Temple and Schur bounds for Fe₃ as a sulfide-bridged triangle

Sites 1, 3 are Fe³⁺ (s = 5/2); site 2 is Fe²⁺ (s = 2). H = Σ J Sᵢ·Sⱼ over 3 bonds (model values, cm⁻¹):
J = 330 on 1–3
J = 170 on 1–2
J = 150 on 2–3
Bound E(S), the lowest energy of total spin S, and find the ground state's spin.

Bounds are rounded outwards (lower ones down, upper ones up), and the terms of Schur's sum are rounded up. Errors and differences come from the printed numbers.

With S(…) summing spins, H is H₀ = 330 S₁·S₃ + 150 S(1,3)·S₂ plus V = 20 S₁·S₂. If S(1,3) has spin a, H₀ has Kambe's levels ε = 90 a(a+1) + 75 S(S+1) − 3337.5. Also 20 S₁·S₂ ≥ −20×2×(5/2 + 1) = −140.

By Weyl, a sector's nth level is at least its nth ε − 140; ρ is this bound for n = 2. Its first Kambe state has ⟨H⟩ = η ≥ E, where each bond of V adds J × projection factors × the dot product of the groups it joins. V's squared elements w to other states follow from 6j symbols, and only nonzero ones are listed. Temple gives E ≥ η − Σw/(ρ − η) if η < ρ. The Schur complement gives E ≥ L if L < ρ and Σ w/(ε − 140 − L) ≤ η − L.

S = 1, 3 multiplets: a = 1 at ε = −3007.5, 2 at −2647.5, 3 at −2107.5.
  η = −3007.5 + 20×(1/2)×(−3) = −3037.5, and ρ = −2787.5.
  To a = 2 at −2647.5: w = 20²×24/5 = 1920
  Temple: E ≥ −3037.5 − 1920/250 ≥ −3045.18.
  Schur: L = −3044.96 works, as 1920/257.46 ≤ 7.4575 ≤ 7.46.

S = 2, 5 multiplets: a = 0 at ε = −2887.5, 1 at −2707.5, 2 at −2347.5, 3 at −1807.5, …
  η = −2887.5 + 0 = −2887.5, and ρ = −2847.5.
  To a = 1 at −2707.5: w = 20²×35/2 = 7000
  Temple: E ≥ −2887.5 − 7000/40 ≥ −3062.50, worse than Weyl's −3027.5.
  Schur: L = −2953.53 works, as 7000/106.03 ≤ 66.02 ≤ 66.03.

S = 0, 1 multiplet: a = 2 at ε = −2797.5.
  η = −2797.5 + 20×(1/2)×(−6) = −2857.5, which is E.

Diagonalization certifies −3043.0764 ≤ E(1) ≤ −3043.0763. Errors from that upper end, relative to η − E ≈ −3037.5 + 3043.0763 = 5.5763, with Schur and Ritz keeping the lowest Kambe states exactly:
  Weyl: ≥ −3147.5 (1873%)
  Temple: ≥ −3045.18 (38%)
  1 state: ≥ −3044.96 (34%), ≤ −3037.5 (100%)
  2 states: ≥ −3043.0779 (0.029%), ≤ −3043.056 (0.36%)
With the true second level, about −2694.04, in place of ρ, Temple's formula would give −3037.5 − 1920/343.46 ≈ −3043.090, an error of 0.25%.

For other spins Weyl gives E(3) ≥ −2397.5 from a = 1, E(4) ≥ −1437.5 from a = 2, E(5) ≥ −147.5 from a = 3, and no less for the rest. So S = 1 is lowest, by between −2953.53 + 3043.0763 = 89.5463 and −2887.5 + 3043.0764 = 155.5764 cm⁻¹.